# Ruling out fractional charges with products of consecutive integers: two C–N σ bonds and two lone pairs of dimethylformamide with the three bonds at N each 8° out of plane

Dimethylformamide (C₃H₇NO, SMILES CN(C)C=O, with its heavy atoms numbered from the left), with the three bonds at N each 8° out of plane. Bond lengths in Å: C1–N, N–C3 1.44. We keep 8 electrons in 6 atom-centred combinations of RHF/6-31G orbitals, and freeze the other 32. They are 1 = sp(C1→N), 2 = sp(N→C1), 3 = sp(N→C3), 4 = sp(C3→N), 5 = p(N), 6 = p(O). Only h_pp and the Coulomb integrals (pp|qq) are kept, with the mean field of the other repulsion integrals included in h.

H = Σ h_pq E_pq + ½ Σ (pq|rs) (E_pq E_rs − δ_qr E_ps), where E_pq = a†_p↑ a_q↑ + a†_p↓ a_q↓. It is defined by these rounded integrals, in millihartree, with h_pq = h_qp and (pq|rs) = (qp|rs) = (rs|pq). Any others are zero.
h11 = −2690, h22 = −4183, h33 = −4196, h44 = −2743, h55 = −3704, h66 = −2542
(11|11) = 764, (11|22) = 518, (11|33) = 389, (11|44) = 263, (11|55) = 370, (11|66) = 163, (22|22) = 956, (22|33) = 750, (22|44) = 386, (22|55) = 639, (22|66) = 221, (33|33) = 952, (33|44) = 514, (33|55) = 638, (33|66) = 235, (44|44) = 759, (44|55) = 367, (44|66) = 206, (55|55) = 614, (55|66) = 244, (66|66) = 735

Proved bounds with decimals are rounded down, and the gaps between bounds come from the printed numbers. Means, estimates and other approximate numbers below are rounded one at a time, so a list of them can miss its exact total in the last digit, and one that shows as zero may just be small. The bounds and gains that are used to compare choices come from unrounded coefficients, so a proof with rounded ones can differ from them. Choices that are combined are tuned again together, so their gains do not simply add.

With no hopping, H depends only on the occupations n_p, which are 0, 1 or 2 and add up to 8:
H = Σ h_pp n_p + ½ Σ (pp|pp) n_p (n_p − 1) + Σ_{p<q} (pp|qq) n_p n_q.
Its lowest value E belongs to the best way of assigning whole electrons to the atoms' orbitals. Finding that is hard in general, and a lower bound that is to stay tight as a real molecule's bonds are pulled apart has to solve a problem of this type. The aim is to prove which assignment is best without listing them all.

## Letting the occupations be any real numbers

Eliminate n6 with the total, and complete the square in each of the others. The weights are all positive, and the constant that is left gives E ≥ −15559.2. All the squares vanish when every orbital has the same potential, as in electronegativity equalization, which happens at
n ≈ (0.71, 1.22, 1.20, 0.68, 2.22, 1.97).

## A good assignment

Rounding these so as to keep their total gives the occupations 111122, with the energy −15481. Now try moving one electron at a time.
From 111122, the best moves change the energy by 83 for 1 → 2, 75 for 4 → 3, 96 for 5 → 2 and 105 for 5 → 3. None of them lowers it, so E ≤ −15481.

## Using that they are integers

Any sum q of occupations, with signs, is an integer, so (q − k)(q − k − 1) ≥ 0 for every integer k. Products of any two of the n_p and 2 − n_p are nonnegative too. We may subtract positive multiples of these from H, so long as its quadratic part stays positive, and complete the squares again. A product can help only if it is negative where the bound is now reached. And if the proof is to be exact, the product must be zero for the best assignment.

So in each round we use the unrounded occupations to evaluate (q − k)(q − k − 1) for every short sum q, with the k that makes it lowest, and every product of two of the n_p and 2 − n_p. Each table below has up to ten of the negative ones, picked to favour those that are short, strongly negative, and zero for our assignment. Rounding their tuned multiples can make the quadratic part negative, so we try five choices of safety margin and number of decimals, and keep the first whose bound rounds up to the highest integer.

## Round 1

With sums of up to four occupations, there are 302 products to choose from.

| product | its value there | gain, if it alone is added (computed) |
| --- | --- | --- |
| (n2 − 1)(n2 − 2) | −0.17 | 6 |
| (n3 − 1)(n3 − 2) | −0.16 | 4 |
| (n5 − 2)(n5 − 3) | −0.17 | 3 |
| n1 (n1 − 1) | −0.21 | 22 |
| n4 (n4 − 1) | −0.22 | 25 |
| n5 (2 − n5) | −0.48 | 3 |
| (n1 + n4 − 1)(n1 + n4 − 2) | −0.24 | 25 |
| (n2 + n3 − 2)(n2 + n3 − 3) | −0.24 | 15 |
| (n2 + n5 − 3)(n2 + n5 − 4) | −0.25 | 14 |
| (n3 + n5 − 3)(n3 + n5 − 4) | −0.24 | 13 |

Each of these is zero for 111122.

Tuning all the multiples together, and leaving out those that add little, subtract
73(n2 − 1)(n2 − 2) + 67(n3 − 1)(n3 − 2) + 101 n1 (n1 − 1) + 116 n4 (n4 − 1) + 48 n5 (2 − n5) + 73(n2 + n3 − 2)(n2 + n3 − 3) + 4(n2 + n5 − 3)(n2 + n5 − 4)
Completing the squares exactly then gives E ≥ −15482.8.

## Round 2

With the best multiples the quadratic part becomes flat in some directions, so the bound is now reached on a whole line or plane, and what matters is a product's mean over a distribution there. The distribution that the products so far can't rule out has means and variances of about
(0.99, 1.04, 1.05, 0.99, 1.98, 1.94) and (0.01, 0.04, 0.05, 0.01, 0.03, 0.00).

| product | its mean there | gain, if it alone is added (computed) |
| --- | --- | --- |
| (n6 − 1)(n6 − 2) | −0.05 | 2 |
| (n1 + n6 − 2)(n1 + n6 − 3) | −0.05 | 2 |
| (n2 − n6 + 1)(n2 − n6) | −0.05 | 2 |
| (n3 − n6 + 1)(n3 − n6) | −0.05 | 2 |
| (n4 + n6 − 2)(n4 + n6 − 3) | −0.05 | 2 |
| (n5 + n6 − 3)(n5 + n6 − 4) | −0.04 | 2 |
| (n1 + n2 − n6)(n1 + n2 − n6 − 1) | −0.07 | 2 |
| (n1 + n4 + n6 − 3)(n1 + n4 + n6 − 4) | −0.06 | 2 |
| (n3 + n4 − n6)(n3 + n4 − n6 − 1) | −0.08 | 2 |
| (n2 + n3 + n5 − n6 − 2)(n2 + n3 + n5 − n6 − 3) | −0.11 | 2 |

Each of these is zero for 111122.

Tuning all the multiples together, and leaving out those that add little, subtract in all
10(n2 − 1)(n2 − 2) + 55 n1 (n1 − 1) + 73 n4 (n4 − 1) + 13 n5 (2 − n5) + 64(n2 + n3 − 2)(n2 + n3 − 3) + 129(n1 + n4 + n6 − 3)(n1 + n4 + n6 − 4)
Completing the squares exactly then gives E ≥ −15481.2.

## Result

Every assignment has an integer energy, so the bound can be rounded up. That proves that E = −15481 exactly for this Hamiltonian, and that no assignment is better than 111122. Letting the occupations be any real numbers made the first bound too low by about 78 millihartree.